Bounds on the spin states of an octahedral d⁴ complex

The cluster has seven orbitals and eight electrons, with model parameters in eV:
- ion A: orbitals xz, yz, xy, z² and x²−y² at ε = −21.4, with z² and x²−y² raised by 2; U = 8, J = 0.8
- ligand L: orbitals z² and x²−y² at ε = 0; no interaction
Each atom has Σ εᵢnᵢ + U Σ nᵢ↑nᵢ↓, plus Kanamori's (U − 5J/2)nᵢnⱼ − 2J Sᵢ·Sⱼ + J(c†ᵢ↑c†ᵢ↓cⱼ↓cⱼ↑ + h.c.) for each pair of its orbitals. The hopping −t Σσ (c†ᵢσ cⱼσ + h.c.) has t = 2.04 for A(z²)–L(z²) and A(x²−y²)–L(x²−y²). Ligand orbitals are named after the d orbitals whose symmetry they share.

E(S) is this finite model's lowest energy with total spin S, measured from −50 eV, the rounded minimum without hopping. Which spin is lowest, and how much of the Hilbert space does a proof need?

Bounds are rounded outwards (lower ones down, upper ones up, after a tiny safety margin that can shift even round values). Differences and percentages come from the printed numbers.

Write n(s) for an atom with n electrons and spin s. The atomic multiplets used below are
- A: 4(2) at −50; 4(1) at −48.253 and −44.8; 4(0) at −46.653; 5(5/2) at −47; 5(3/2) at −44.354, −43 and −41.4; 5(1/2) at −41.954; 6(2) at −34.8 and −32.8; 6(1) at −31.6; 6(0) at −30
- L: 0 for any filling

Sort the states of spin S into classes by the multiplet on each atom. If a state's parts have lengths xₖ, then ⟨H⟩ ≥ Σ fₖxₖ² − 2Σ τₖₗxₖxₗ, where fₖ is class k's atomic energy and τₖₗ, for l < k, is the norm of the hopping between two classes. So this comparison matrix's lowest eigenvalue bounds E(S) from below. H also conserves the parity of the electron count in each of {A(z²), L(z²)}, {A(x²−y²), L(x²−y²)}, A(xz), A(yz) and A(xy), so each parity sector can have its own matrix, and E(S) is at least the least of their bounds. Numerically a lowest state lies in (even, even, odd, even, odd) for S = 0, (even, even, even, odd, odd) for S = 1 and (odd, even, odd, odd, odd) for S = 2. There the matrix has 11 classes for S = 0, 16 classes for S = 1 and eight classes for S = 2, of which the table lists the main ones.

class | A L | f | τ to earlier rows, S = 0 | τ to earlier rows, S = 1 | τ to earlier rows, S = 2 | x² at the bound, S = 2 | true weight
1 | 4(2) 4(0) | 0 | no such state | no such state | – | 0.704 | 0.721
2 | 4(1) 4(0) | 1.747 | no such state | – | no such state | – | –
3 | 5(5/2) 3(1/2) | 3 | no such state | no such state | 2.23 to 1 | 0.191 | 0.190
4 | 4(0) 4(0) | 3.347 | – | no such state | no such state | – | –
5 | 4(1) 4(0) | 5.2 | no such state | – | no such state | – | –
6 | 5(3/2) 3(1/2) | 5.646 | no such state | 3.29 to 2, 0.445 to 5 | no such state | – | –
7 | 5(3/2) 3(1/2) | 7 | no such state | no such state | 2.33 to 1 | 0.068 | 0.061
8 | 5(1/2) 3(1/2) | 8.046 | 4.03 to 4 | 2.33 to 2, 0.315 to 5 | no such state | – | –
9 | 5(3/2) 3(1/2) | 8.6 | no such state | no such state | 1.44 to 1 | 0.020 | 0.017
10 | 6(2) 2(1) | 15.2 | no such state | 3.17 to 6 | no such state | – | –
11 | 6(2) 2(0) | 17.2 | no such state | no such state | 2.74 to 3, 2.04 to 7, 1.77 to 9 | 0.011 | 0.007
12 | 6(1) 2(0) | 18.4 | no such state | 2.31 to 6, 2.00 to 8 | no such state | – | –
13 | 6(1) 2(1) | 18.4 | 3.47 to 8 | 1.16 to 6, 2.83 to 8 | no such state | – | –
14 | 6(0) 2(0) | 20 | 2.83 to 8 | no such state | no such state | – | –
the rest | … | … | … | … | … | 0.006 | 0.004

With their entries unrounded, the whole matrices' lowest eigenvalues are at least 0.613, −1.104 and −2.133. Next, keep all states below a cut in f. Alone they give an upper bound. Keeping their coupling to the rest, whose own block is replaced by floors from its comparison matrix, gives a lower bound. For S = 2 the cuts keep 2, 5, 19, 55 and 67 of 140 states. The last row is a verified diagonalization, and the others took 2.6 s in all.

method | E(0) | E(1) | E(2)
classes by charge alone | ≥ 0.015 | ≥ −1.336 | ≥ −2.655
classes by multiplet | ≥ 0.533 | ≥ −1.254 | ≥ −2.137
classes by multiplet and parity | ≥ 0.613 | ≥ −1.104 | ≥ −2.133
cut at 1 eV | ≥ 0.613 | ≥ −1.104 | [−2.133, 0.001]
cut at 3 eV | ≥ 0.613 | [−1.104, 1.747] | [−2.133, 0.001]
cut at 6 eV | [0.613, 3.347] | [−1.104, −0.127] | [−2.133, −1.191]
cut at 10 eV | [0.614, 1.029] | [−1.104, −0.614] | [−2.077, −1.842]
cut at 16 eV | [0.614, 1.026] | [−1.052, −0.755] | [−2.049, −1.842]
all states | [0.6458, 0.6459] | [−1.0123, −1.0122] | [−2.0426, −2.0425]

For S = 2 the multiplet bound in the sector shown misses the last row's upper end by 0.0905 eV, or 4.4% of |E(2)|, which measures the gain from hopping. Making the true state's couplings between classes all negative changes nothing, so the slack comes from its parts not attaining the norms and floors. The ground state is a quintet, as the same diagonalization puts the spins not shown at or above 2.71 eV, and the triplet is 1030.2 to 1030.4 meV higher. Given its upper bound, the rows down to classes by charge alone already exclude the other spins shown.

With every hopping scaled, the bound by multiplet and parity and a numerical eigenvector give these brackets.

factor | E(0) | E(1) | E(2) | width/|E(2)|
0.25 | [3.13555, 3.13584] | [1.52503, 1.52586] | [−0.16352, −0.16280] | 0.44%
0.5 | [2.5497, 2.5533] | [0.913, 0.924] | [−0.6169, −0.6075] | 1.5%
1.5 | [−1.938, −1.844] | [−3.777, −3.512] | [−4.190, −3.907] | 7.2%
2 | [−4.859, −4.682] | [−6.860, −6.352] | [−6.607, −6.038] | 9.4%